How small can Pa⁵⁺ be?

The protactinium ion Pa⁵⁺ has 86 electrons and a fixed nucleus, with H = Σᵢ(−½∇ᵢ² − 91/rᵢ) + W (continuum, nonrelativistic, atomic units), where W sums 1/rᵢⱼ over 3655 pairs. What do bounds on energies prove about ⟨Σrᵢ⟩, ⟨Σrᵢ²⟩ and ⟨Σ1/rᵢ²⟩ in an exact ground state, of energy E?

Bounds are rounded outwards (lower ones down, upper ones up), as are the two percentages that pin ⟨Σ1/rᵢ²⟩. The gap and percentages come from the printed numbers.

The Hartree–Fock determinant [Xe] 4f¹⁴ 5d¹⁰ 6s² 6p⁶ ¹S gives E ≤ −25002. So for an observable A and any number t, a lower bound L on H + tA gives, in the ground state, t⟨A⟩ ≥ L − E ≥ L + 25002. Smearing the 86 electrons to Gaussians of width s lowers their repulsion, and their difference from a screening charge (charges q shaped like exp(−r²/a²)) has a positive Coulomb energy. Dropping that square gives Onsager's inequality W ≥ Σᵢu(rᵢ) − D, with u(r) = maxₛ[Σq erf(r/√(a² + s²))/r − 1/(√(2π)s)] and D = ΣΣqq′/√(π(a² + a′²)). That leaves independent electrons, whose lowest levels we add up. At t = 0, (q, a) = (3.9, 0.024), (15.2, 0.087), (37.7, 0.27), (28.1, 0.85) gives D ≤ 9465.38 (the unrounded sum of self-energies near 253, 1059, 2100, 371 and cross terms near 741, 612, 145, 2279, 564, 1340). At a few radii, with one term for each Gaussian and the smeared electron's self-energy last, adding the terms as rounded:

r | best s | u(r) | screened charge 91 − ru
0.01 | 0.012 | 157 + 194 + 157 + 37 − 33 = 512 | 85.9
0.03 | 0.017 | 111 + 186 + 157 + 37 − 23 = 468 | 77.0
0.1 | 0.036 | 39.0 + 131.8 + 149.4 + 37.1 − 11.1 = 346.2 | 56.4
0.3 | 0.084 | 13.0 + 50.6 + 108.9 + 35.7 − 4.7 = 203.5 | 30.0
1 | 0.30 | 3.90 + 15.20 + 37.68 + 24.82 − 1.33 = 80.27 | 10.7
3 | 1.2 | 1.30 + 5.06 + 12.56 + 9.33 − 0.33 = 27.92 | 7.2

Lower bounds on the filled levels of −½∇² − 91/r + u are 1s² −3642.69, 2s² −637.59, 2p⁶ −618.54, 3s² −163.80, 3p⁶ −154.09, 3d¹⁰ −135.51, 4s² −43.78, 4p⁶ −39.23, 4d¹⁰ −30.62, 4f¹⁴ −18.67, 5s² −11.82, 5p⁶ −10.01, 5d¹⁰ −6.80, 6s² −3.75, 6p⁶ −3.19, so E ≥ −15947.90 − 9465.38 ≥ −25414. That gap, 412 or 1.6% of the upper bound's size, gets divided by t, so t can't be small, while a large t distorts the atom.

The virial theorem puts the kinetic energy at T ≤ 25414. Hardy's inequality gives ⟨Σ1/rᵢ²⟩ ≤ 8T ≤ 203312. Filling oscillator shells, 2 × 1.5 + 6 × 2.5 + 12 × 3.5 + 20 × 4.5 + 30 × 5.5 + 16 × 6.5 = 419, gives ⟨Σrᵢ²⟩ ≥ 419²/2T ≥ 3.4. Filling hydrogenic ones gives ⟨Σ1/rᵢ⟩ ≤ 2√((2/2 + 8/8 + 18/18 + 32/32 + 26/50)T) ≤ 678, so ⟨Σrᵢ⟩ ≥ 86²/678 ≥ 10.9. Adding tA to the one-electron potential, and refitting the screening, gives, around the best t:

A | t | L | ⟨A⟩
Σ1/rᵢ² | −0.02 | −26380 | ≤ 68900
Σ1/rᵢ² | −0.05 | −28266 | ≤ 65280
Σ1/rᵢ² | −0.1 | −34441 | ≤ 94390
Σ1/rᵢ² | 0.03 | −24233 | ≥ 25633
Σ1/rᵢ² | 0.07 | −22988 | ≥ 28771
Σ1/rᵢ² | 0.15 | −21151 | ≥ 25673
Σrᵢ | 50 | −23767 | ≥ 24.7
Σrᵢ | 100 | −22345 | ≥ 26.5
Σrᵢ | 200 | −19776 | ≥ 26.1
Σrᵢ² | 50 | −24491 | ≥ 10.2
Σrᵢ² | 100 | −23825 | ≥ 11.7
Σrᵢ² | 200 | −22740 | ≥ 11.3

With the term 100r², (q, a) = (2.5, 0.019), (9.8, 0.062), (24.8, 0.17), (48.8, 0.41) gives D ≤ 11574.14 and, per electron, the lower bounds 1s² −3599.94, 2s² −597.66, 2p⁶ −578.25, 3s² −126.98, 3p⁶ −117.12, 3d¹⁰ −98.08, 4s² −6.26, 4p⁶ −1.70, 4d¹⁰ 6.88, 4f¹⁴ 18.38, 5s² 41.69, 5p⁶ 43.99, 5d¹⁰ 48.06, 5f⁸ 52.53, so H + tA ≥ −12250.62 − 11574.14 ≥ −23825. Hence ⟨Σrᵢ²⟩ ≥ (−23825 + 25002)/100 ≥ 11.7. Compared with t = 0, this filling has 8 more in 5f, with 2 fewer in 6s and 6 fewer in 6p.

With the term 100r, (q, a) = (2.6, 0.019), (9.9, 0.064), (26.2, 0.17), (47.1, 0.42) gives D ≤ 11606.86 and, per electron, the lower bounds 1s² −3595.80, 2s² −589.19, 2p⁶ −570.77, 3s² −112.20, 3p⁶ −102.83, 3d¹⁰ −84.87, 4s² 14.65, 4p⁶ 19.07, 4d¹⁰ 27.31, 4f¹⁴ 38.27, 5s² 62.87, 5p⁶ 65.07, 5d¹⁰ 69.00, 5f⁸ 73.59, so H + tA ≥ −10737.20 − 11606.86 ≥ −22345. Hence ⟨Σrᵢ⟩ ≥ (−22345 + 25002)/100 ≥ 26.5.

The term −0.05/r² lowers the effective l of s states to √(¼ − 0.1) − ½ = −0.11. Then (q, a) = (3.5, 0.02), (14.8, 0.08), (37.6, 0.26), (28.8, 0.82) gives D ≤ 9638.86 and, per electron, the lower bounds 1s² −4735.54, 2s² −746.67, 2p⁶ −643.76, 3s² −187.92, 3p⁶ −159.17, 3d¹⁰ −137.18, 4s² −50.08, 4p⁶ −40.40, 4d¹⁰ −30.88, 4f¹⁴ −18.59, 5s² −13.49, 5p⁶ −10.29, 5d¹⁰ −6.85, 6s² −4.18, 6p⁶ −3.32, so H + tA ≥ −18626.76 − 9638.86 ≥ −28266. Hence ⟨Σ1/rᵢ²⟩ ≤ (−28266 + 25002)/(−0.05) ≤ 65280.

For comparison, per electron in the determinant's (not canonical) orbitals:

subshell | ⟨1/r²⟩ | ⟨r⟩ | ⟨r²⟩
1s | 16394 | 0.0166 | 0.000369
2s | 1858 | 0.0695 | 0.00566
2p | 621 | 0.0587 | 0.00416
3s | 435 | 0.173 | 0.0341
3p | 146 | 0.164 | 0.0312
3d | 85.4 | 0.142 | 0.0236
4s | 118 | 0.370 | 0.154
4p | 39.2 | 0.370 | 0.155
4d | 22.0 | 0.367 | 0.154
4f | 13.4 | 0.355 | 0.147
5s | 29.9 | 0.766 | 0.654
5p | 9.73 | 0.800 | 0.715
5d | 4.81 | 0.891 | 0.897
6s | 6.35 | 1.64 | 2.97
6p | 2.01 | 1.78 | 3.51
sum over all 86 | 43900 | 44.1 | 46.9

So ⟨Σ1/rᵢ²⟩, of which 1s supplies 75%, is pinned between 65% and 149% of the determinant's value. The bound on ⟨Σrᵢ⟩ reaches 60% (from T alone, 25%), and that on ⟨Σrᵢ²⟩, of which 6p supplies 45%, reaches 25% (from T alone, 7.2%). Neither gets an upper bound, since for t < 0 the energy is unbounded below.